Bounds from closed walks for the attractive Hubbard model on the tetragonal lattice of chains at n = 1

Spin-½ electrons move on an infinite three-dimensional lattice. The bond vectors, in the lattice basis, are of two types:
  α (chains): (1,0,0), with t = 1
  β (between chains): (0,1,0), (0,0,1), with t = 0.3
Each site has six bonds.

  H = −Σ_bonds t T_ij + Σ_sites U d_i,

with T_ij = Σ_σ (c†_iσ c_jσ + h.c.), n_i = n_i↑ + n_i↓ and d_i = n_i↑ n_i↓. Here U = −4. There is n = 1 electron per site, and e is the ground-state energy per site. What do closed walks prove about e and ⟨d⟩?

Bounds are rounded outwards (lower ones down, upper ones up). Gaps come from the printed bounds, as does the percentage after “at least”, which is rounded down.

The Langer–Mattis bound. The lattice is bipartite, so averaging over particle–hole conjugation makes every ⟨n_iσ⟩ = ½. Then b_iσ = (2n_i,−σ − 1)c_iσ has {b, b†} = 1 and ⟨{c, b†}⟩ = 0, so c and b obey Pauli's principle as two orbitals would. Since d = (c†b + b†c)/4 + n_σ/2, H is quadratic in them apart from U/4 per site, and a level ε of the hopping matrix gives the block [[ε, −0.5], [−0.5, 0]] for each spin. Filling the negative levels gives
  e ≥ −1 − avg √(ε² + 1),
where avg is the mean over that matrix's spectrum. The Fermi sea in a staggered potential ±Δ, averaged over its sign, has ⟨d_i⟩ = ¼ + m_i², m_i being its staggered shift of ⟨n_i↑⟩. With |U|m² ≥ 2Δm − Δ²/|U|,
  e ≤ −1 + Δ²/4 − avg √(ε² + Δ²).

The band is ε = −2 cos k₁ − 0.6 cos k₂ − 0.6 cos k₃. Let w count the walks of j steps to each site, weighted by the product of their t. Then Σw², averaged over the start, is M_2j = avg ε^2j.
  From the origin, by j:
    1: 1 on (−1,0,0), (1,0,0); 0.3 on (0,−1,0), (0,0,−1), (0,0,1), (0,1,0). Σw² = 2.36.
    2: 2.36 on (0,0,0); 1 on (−2,0,0), (2,0,0); 0.6 on (−1,−1,0), (−1,0,−1), (−1,0,1), (−1,1,0), (1,−1,0), (1,0,−1), (1,0,1), (1,1,0); 0.18 on (0,−1,−1), (0,−1,1), (0,1,−1), (0,1,1); 0.09 on (0,−2,0), (0,0,−2), (0,0,2), (0,2,0). Σw² = 10.6116.
    3: 4.08 on (−1,0,0), (1,0,0); 2.043 on 4 sites; 1 on (−3,0,0), (3,0,0); 0.9 on 8 sites; 0.54 on 8 sites; 0.27 on 8 sites; 0.081 on 8 sites; 0.027 on 4 sites. Σw² = 61.4396.
    4: 10.6116 on (0,0,0); 6.16 on (−2,0,0), (2,0,0); 4.572 on 8 sites; 2.3544 on 4 sites; 1.2096 on 4 sites; 1.2 on 8 sites; 1.08 on 8 sites; 1 on (−4,0,0), (4,0,0); 0.54 on 8 sites; 0.324 on 16 sites; 0.108 on 8 sites; 0.0486 on 4 sites; 0.0324 on 8 sites; 0.0081 on 4 sites. Σw² ≈ 410.72.
    5: 22.258 on (−1,0,0), (1,0,0); 14.103 on 4 sites; 8.6 on (−3,0,0), (3,0,0); 8.43 on 8 sites; 6.372 on 8 sites; 3.348 on 8 sites; 1.8 on 8 sites; 1.7415 on 8 sites; 1.5 on 8 sites; 1 on (−5,0,0), (5,0,0); 0.9 on 8 sites; 0.81 on 16 sites; 0.60075 on 4 sites; 0.27 on 8 sites; 0.243 on 8 sites; 0.162 on 16 sites; 0.0405 on 8 sites; 0.0243 on 8 sites; 0.01215 on 8 sites; 0.00243 on 4 sites. Σw² ≈ 3007.4.
Carried on to j = 6, this gives M_2 = 2.36, M_4 = 10.6116, M_6 = 61.4396, M_8 ≈ 410.72, M_10 ≈ 3007.4 and M_12 ≈ 23409. Numbers marked ≈ are rounded from exact fractions, which the later steps use.

In x = ε², the square root has negative even derivatives and positive odd ones. So Gauss's quadrature overestimates its mean, and Radau's, with an extra node at x = 0, underestimates it.
  One Gauss node, at M_2: e ≥ −1 − √(2.36 + 1) ≥ −2.8331.
  One Radau node, at M_4/M_2 ≈ 4.4964 with weight M_2²/M_4 ≈ 0.52486, and Δ = 1.6: −1 + 0.64 − (0.47514) × 1.6 − (0.52486)√(4.4964 + 2.56) gives e ≤ −2.5144.
More nodes are zeros of the orthogonal polynomials P_(j+1) = εP_j − a_j P_(j−1), with a_j = 2.36, 2521/1180, ≈2.7222, ≈2.5783, ≈2.5609, ≈2.4906. An equation with ≈ has rounded coefficients, and the nodes solve the exact one. Each sum is of weight × square root, and its bound is certified from unrounded values.
  Gauss, to M_6: x² − 7.2186x + 6.4243 ≈ 0 at 1.03972 and 6.17889; 0.74309 × 1.42819 + 0.25691 × 2.67935 ≈ 1.74963, so e ≥ −2.7497.
  Radau, to M_8, Δ = 1.5: x² − 9.7969x + 18.017 ≈ 0 at 2.45357 and 7.34329; 0.30572 × 1.50000 + 0.56001 × 2.16877 + 0.13427 × 3.09730 ≈ 2.08899, so e ≤ −2.5264.
  Gauss, to M_10: x³ − 12.358x² + 36.503x − 16.452 ≈ 0 at 0.54778, 3.70618 and 8.10380; 0.53527 × 1.24410 + 0.38641 × 2.16937 + 0.07832 × 3.01725 ≈ 1.74051, so e ≥ −2.7406.
  Radau, to M_12, Δ = 1.5: x³ − 14.848x² + 60.904x − 61.326 ≈ 0 at 1.50020, 4.75973 and 8.58844; 0.22370 × 1.50000 + 0.46934 × 1.93654 + 0.25606 × 2.64759 + 0.05090 × 3.29218 ≈ 2.08996, so e ≤ −2.5274.
Walks of 16 steps give −2.7391 ≤ e ≤ −2.5275, and of 24 or 32 steps give −2.7388 ≤ e ≤ −2.5275, in 0.1 s. By Radau's rule the lower formula is at most −2.7387.

Anderson's bound instead spreads one cell of H − μN over equivalent terms of an operator h on the sites 011 101 110 111 112 211, numbered from 1, and takes its lowest level over all particle numbers. Sites are named by position, so 100 is the site at (1,0,0). The best weights, at μ = −2, round to
  h = −(T_14 + T_46)/2 − 0.6(T_24 + T_34 + T_45)/3 − 0.32(d_1 + d_6)/2 − 3.68 d_4 + 0.16(n_1 + n_6)/2 + 1.84 n_4.
With 0, 1, 2, … electrons the lowest levels are about 0.00, −0.24, −0.862, −0.862, −0.862, −0.862, −0.862, −0.862, −0.862, −0.862, −0.862, −0.24, 0.00. The proved minimum gives e ≥ −0.8620 − 2 = −2.8620.
Below, U varies, and the best bounds' gap is relative to U/2 minus the upper bound.
U | Langer–Mattis | cluster | upper bound | gap
−1 | −1.6230 | −1.8446 | −1.5763 | 4.3%
−2 | −1.9636 | −2.1523 | −1.8421 | 14%
−4 | −2.7388 | −2.8620 | −2.5275 | 40%
−8 | −4.4866 | −4.5108 | −4.2857 | 70%
−16 | −8.2773 | −8.2481 | −8.1461 | 70%
The cluster is better at U = −16. At large |U| the two formulas tend to U/2 − 4.72/|U| and U/2 − 2.36/|U|.

At U = −4, a matrix-product state of bond dimension 120 on independent rods improves the upper bound to −2.5401, so at least 5% of the gap between the two 32-step bounds lies on the upper side. Thus −2.7388 ≤ e ≤ −2.5401. The lower bound comes from walks of 32 steps, by a separate certificate that is not shown. Since e is concave in U with slope ⟨d⟩, the chord to U = −1 gives ⟨d⟩ ≥ (−1.6230 + 2.5401)/3 ≥ 0.305, and that to U = −16 gives ⟨d⟩ ≤ (−2.5401 + 8.2481)/12 ≤ 0.476. Uncertified, the lower formula's slope is 0.410, and the best trial state has 0.413.